Smearing bounds for a quantum plasma of four species

Point charges Z fill space on a rigid background of charge density −3/(4πr_s³), with Coulomb forces, in Hartree units. We bound the ground-state energy per particle, ε, at r_s = 0.04, 0.1, 2 and 8.

Species | Fixed share | Z | Mass | Statistics
A | 0.1 | 2 | 1 | Fermi, two flavours
B | 0.5 | 3 | 4 | Bose
C | 0.2 | 4 | 5 | Fermi, two flavours
D | 0.2 | 5 | 8 | Fermi, four flavours

Bounds are rounded outwards (lower ones down, upper ones up) unless marked ≈, and each species' trial energy is rounded up. Gaps come from the printed numbers.

Following Lieb and Narnhofer, smear each charge over a radius R, with a share Q(y) of it within yR. By Newton's theorem that lowers the repulsion, and with the self-energies Z²α/R added the electrostatic energy is positive. Here α = (1 + ∫₀¹Q²/y² dy)/2. The background costs ZβR²/(2r_s³) more, with β = ∫₀¹y² dQ. The best R = r_s∛(Zα/β) bounds the potential energy by −cZ^(5/3)/r_s, where c = (3/2)∛(α²β).

(a) The density ∝ (1 + 2y³) has Q = (1/2)y³ + (1/2)y⁶, so Q²/y² = (1/4)y⁴ + (1/2)y⁷ + (1/4)y¹⁰. Then 2α = 1 + 1/20 + 1/16 + 1/44 = 999/880, and β = 3/10 + 3/8 = 27/40. So ∛(α/β) = 0.9439 and c ≤ 0.9021.

(b) The density ∝ y²(1 + y²)(1 − y) has Q = (168/43)y⁵ − (140/43)y⁶ + (120/43)y⁷ − (105/43)y⁸, so Q²/y² = (28224/1849)y⁸ − (47040/1849)y⁹ + (59920/1849)y¹⁰ − (68880/1849)y¹¹ + (43800/1849)y¹² − (25200/1849)y¹³ + (11025/1849)y¹⁴. Then 2α = 1 + 3136/1849 − 4704/1849 + 59920/20339 − 5740/1849 + 43800/24037 − 1800/1849 + 735/1849 = 327828/264407, and β = 120/43 − 105/43 + 280/129 − 84/43 = 73/129. So ∛(α/β) = 1.031 and c ≤ 0.9021.

(c) The density ∝ (1 + 4y²)(1 − y⁴)/y² has Q = (105/164)y + (35/41)y³ − (21/164)y⁵ − (15/41)y⁷, so Q²/y² = 11025/26896 + (3675/3362)y² + (7595/13448)y⁴ − (1155/1681)y⁶ − (399/656)y⁸ + (315/3362)y¹⁰ + (225/1681)y¹². Then 2α = 1 + 11025/26896 + 1225/3362 + 1519/13448 − 165/1681 − 133/1968 + 315/36982 + 225/21853 = 1255022/721149, and β = 35/164 + 21/41 − 15/164 − 35/123 = 43/123. So ∛(α/β) = 1.355 and c ≤ 0.9632.

The uniform ball has α = β = 3/5 and c = 9/10, the best of these. Here ⟨Z^(5/3)⟩ = 0.1 × 3.17480 + 0.5 × 6.24025 + 0.2 × 10.0794 + 0.2 × 14.6201 = 8.37751, which one radius for all would raise to ∛(⟨Z²⟩²⟨Z⟩) = ∛(13.1² × 3.5) = 8.43730. Ideal Fermi seas bound the kinetic energy by (0.1 × 0.103268 + 0.2 × 0.0327854 + 0.2 × 0.0129085)/r_s² ≈ 0.0194656/r_s². From above, fermions take the best of a Fermi sea, a polarized one and a polarized determinant of Gaussians on a bcc lattice while bosons take a Bogoliubov state or a bcc crystal of Gaussians. The species are either mixed but independent, or apart in neutral domains, and the table has each one's energy per particle.

r_s | 0.04 | 0.1 | 2 | 8
ε ≥, uniform balls of one radius | −177.7 | −73.99 | −3.792 | −0.9489
ε ≥, (a) | −176.8 | −73.63 | −3.774 | −0.9444
ε ≥, (b) | −176.8 | −73.63 | −3.774 | −0.9444
ε ≥, (c) | −189.6 | −78.75 | −4.030 | −1.0084
ε ≥, uniform balls with R ∝ ∛Z | −176.4 | −73.46 | −3.766 | −0.9422
A mixed | 50.6 (sea) | 4.73 (sea) | −0.368 (crystal) | −0.1144 (crystal)
B mixed | −37.9 (Bogoliubov) | −15.95 (Bogoliubov) | −1.806 (crystal) | −0.4892 (crystal)
C mixed | −58.1 (crystal) | −34.98 (crystal) | −2.533 (crystal) | −0.6617 (crystal)
D mixed | −136.6 (crystal) | −66.14 (crystal) | −4.089 (crystal) | −1.0484 (crystal)
ε ≤, mixed | −52.8 | −27.72 | −2.264 | −0.5980
A apart | 398.7 (sea) | 55.07 (sea) | −0.678 (crystal) | −0.2617 (crystal)
B apart | −49.2 (Bogoliubov) | −20.90 (Bogoliubov) | −2.335 (crystal) | −0.6413 (crystal)
C apart | −60.6 (sea) | −48.07 (crystal) | −4.040 (crystal) | −1.0695 (crystal)
D apart | −179.7 (crystal) | −93.48 (crystal) | −6.129 (crystal) | −1.5842 (crystal)
ε ≤, apart | −32.7 | −33.25 | −3.269 | −0.8775
best gap/(0.9⟨Z^(5/3)⟩/r_s) | 66% | 53% | 13% | 6.9%